Is there a complete gap above band 1 of a tetragonal lattice with space group P4/mmm?

An atom in the infinite continuum has H = −∇² + V with

V = 0.4 (cos x + cos y) + 0.6 (cos x cos z + cos y cos z).

The coordinates are the phases bᵢ·r of the cell's reciprocal basis, so ∇² = ∂x² + ∂y² + 0.75∂z², with energies in units of ħ²b₁²/2m. Reciprocal vectors G = (h, j, l) have integer entries, and |G|² = h² + j² + 0.75l². Bound Δ = min E₂(k) − max E₁(k), over the whole Brillouin zone of the primitive cell.

Bounds are rounded outwards (lower ones down, upper ones up), and squared distances are rounded up. Percentages and bounds on Δ come from the printed numbers, unless marked “before rounding” or “by slope”.

Term by term, V ≥ v = −(0.4×2 + 0.6×2) = −2. Treated as separate oscillators (uncertified), the wells give Δ ≈ 0.82.

well at (in units of π) | per primitive cell | V | curvatures κ | quanta √(2κ) | lowest level
(1, 1, 0) | 1 | −2.00 | 0.900, 1.00, 1.00 | 1.34, 1.41, 1.41 | 0.08
(0, 0, 1) | 1 | −0.40 | 0.200, 0.200, 0.900 | 0.632, 0.632, 1.34 | 0.90

Symmetry and time reversal leave 1/16 of the zone, a polyhedron with corners Γ = (0, 0, 0), Z = (0, 0, 1/2), X = (1/2, 0, 0), R = (1/2, 0, 1/2), M = (1/2, 1/2, 0) and A = (1/2, 1/2, 1/2), where |k|² ≤ 11/16. Plane waves up to a cutoff give upper bounds. On the rest H(k) ≥ d(G) = (|G| − |k|max)² − 2. If every d exceeds 0.6, subtracting Σ V|G⟩⟨G|V/(d − 0.6) over them (Schur) gives a lower matrix, whose levels below 0.6 are lower bounds at every k. Where a coarse search puts the edges, the two matrices give:

G² up to | waves | least d | E₁ at A | E₂ at Z
3 | 29 | (√4 − 0.829)² − 2 ≈ −0.6 | ≤ −0.106, no lower bound | ≤ 0.158, no lower bound
5.75 | 81 | (√6.75 − 0.829)² − 2 ≈ 1.1 | [−0.222, −0.188] | [0.1299, 0.1346]
9.75 | 147 | (√10 − 0.829)² − 2 ≈ 3.4 | [−0.1970, −0.1955] | [0.133821, 0.133911]
14.75 | 277 | (√15.75 − 0.829)² − 2 ≈ 7.9 | [−0.196215, −0.196201] | [0.133872, 0.133874]

With 277 waves, the symmetry points and corners show that Δ ≤ 0.134 + 0.197 = 0.331:

k | levels for V = 0 | E₁ | E₂
Γ | 0, 3/4 (×2) | [−0.341, −0.340] | [0.415, 0.416]
Z | 3/16 (×2) | [−0.294, −0.293] | [0.133, 0.134]
X | 1/4 (×2) | [−0.279, −0.278] | [0.291, 0.292]
R | 7/16 (×4) | [−0.245, −0.244] | [0.319, 0.320]
M | 1/2 (×4) | [−0.222, −0.221] | [0.415, 0.416]
A | 11/16 (×8) | [−0.197, −0.196] | [0.483, 0.484]

In between, use that H(k) − |k|² is affine in k. Cut the domain into eight cells and freeze the lowest state of each centre. Its energy is at least E₁ and convex in k, so the corners prove E₁ ≤ −0.061:

corners (worst 6 cells) | top Ritz value there
(1/4, 1/4, 1/4), X, M, A | −0.214, −0.170, −0.148, −0.061
Γ, X, M, (1/4, 1/4, 1/4) | −0.238, −0.206, −0.064, −0.243
(1/4, 1/4, 1/4), (1/4, 1/4, 1/2), R, A | −0.213, −0.225, −0.170, −0.094
Γ, Z, R, (1/4, 1/4, 1/4) | −0.254, −0.234, −0.097, −0.240
(1/4, 1/4, 1/4), (1/2, 1/4, 1/4), R, A | −0.204, −0.218, −0.176, −0.098
Γ, X, R, (1/4, 1/4, 1/4) | −0.240, −0.211, −0.111, −0.239

For E₂, cut the domain afresh, and in each cell add to the lower matrix a large multiple of the projector on the centre's lowest state. That has rank one, so the least eigenvalue μ is still at most E₂. For any point c, μ − |k − c|² is concave in k, so its least value at the corners bounds the whole cell. With rounded entries this gives E₂ ≥ 0.110:

corners (worst 6 cells) | μ there | c | squared distance to c | least difference
(0, 0, 1/4), Z, (1/4, 0, 1/4), (1/8, 1/8, 3/8) | 0.228, 0.110, 0.278, 0.188 | Z | 0.047, 0, 0.110, 0.043 | 0.110
(1/4, 0, 1/4), Z, R, (1/4, 1/4, 1/4) | 0.269, 0.119, 0.294, 0.322 | (0.08, 0, 0.5) | 0.076, 0.007, 0.177, 0.139 | 0.112
(1/4, 1/4, 1/4), Z, R, (1/4, 1/4, 1/2) | 0.307, 0.130, 0.312, 0.246 | (0.07, 0, 0.5) | 0.142, 0.005, 0.185, 0.095 | 0.125
Γ, X, M, A | 0.395, 0.271, 0.330, 0.332 | (0.37, 0.22, 0.22) | 0.222, 0.102, 0.132, 0.155 | 0.169
Γ, X, R, A | 0.388, 0.272, 0.264, 0.339 | (0.37, 0.17, 0.26) | 0.217, 0.097, 0.089, 0.169 | 0.170
(0, 0, 1/4), (1/8, 1/8, 3/8), (1/4, 0, 1/4), (1/4, 1/4, 1/4) | 0.234, 0.183, 0.280, 0.325 | (1/8, 1/8, 3/8) | 0.043, 0, 0.043, 0.043 | 0.183

Conversely, E₁ ≥ −0.196215 at A and E₂ ≤ 0.133874 at Z, so Δ ≤ 0.330089. The slack is the distance to that, as a share of its size. Now bisect the worst cell repeatedly, each half keeping its parent's bound if that is better. Here the corner values and distances aren't rounded. For comparison, the last column uses only that √(E + 2) has slope at most 1 in k, with at least as many cells.

cells | max E₁ ≤ | min E₂ ≥ | Δ ≥ | slack | time | Δ ≥, by slope
3 + 3 | 0.035 | 0.083 | 0.048 | 85% | 0.1 s | −2.119
8 + 8 | −0.061 | 0.110 | 0.171 | 48% | 0.5 s | −1.466
40 + 40 | −0.178 | 0.133 | 0.311 | 5.8% | 2.7 s | −0.680
200 + 40 | −0.19619 | 0.13375 | 0.32994 | 0.045% | 4.8 s | −0.149

So 0.32994 ≤ Δ ≤ 0.330089, and the gap is complete. Before rounding, the cutoff's uncertainty in the two levels behind the upper bound makes up 10% of this interval. Discarding the cells whose bounds rule them out puts the maximum within 0.13 of A and the minimum within 0.089 of Z, up to symmetry, so the gap is indirect. The oscillator estimate is about 2.5 times the gap.

The same proof at other depths gives:

V scaled by | max E₁ | min E₂ | Δ
0.25 | [0.500, 0.501] | [0.184, 0.185] | [−0.317, −0.315]
0.5 | [0.289, 0.290] | [0.175, 0.176] | [−0.115, −0.113]
0.75 | [0.056, 0.058] | [0.158, 0.160] | [0.100, 0.104]
1 | [−0.196215, −0.19619] | [0.13375, 0.133874] | [0.32994, 0.330089]

The gap opens between 0.5 and 0.75 times this depth.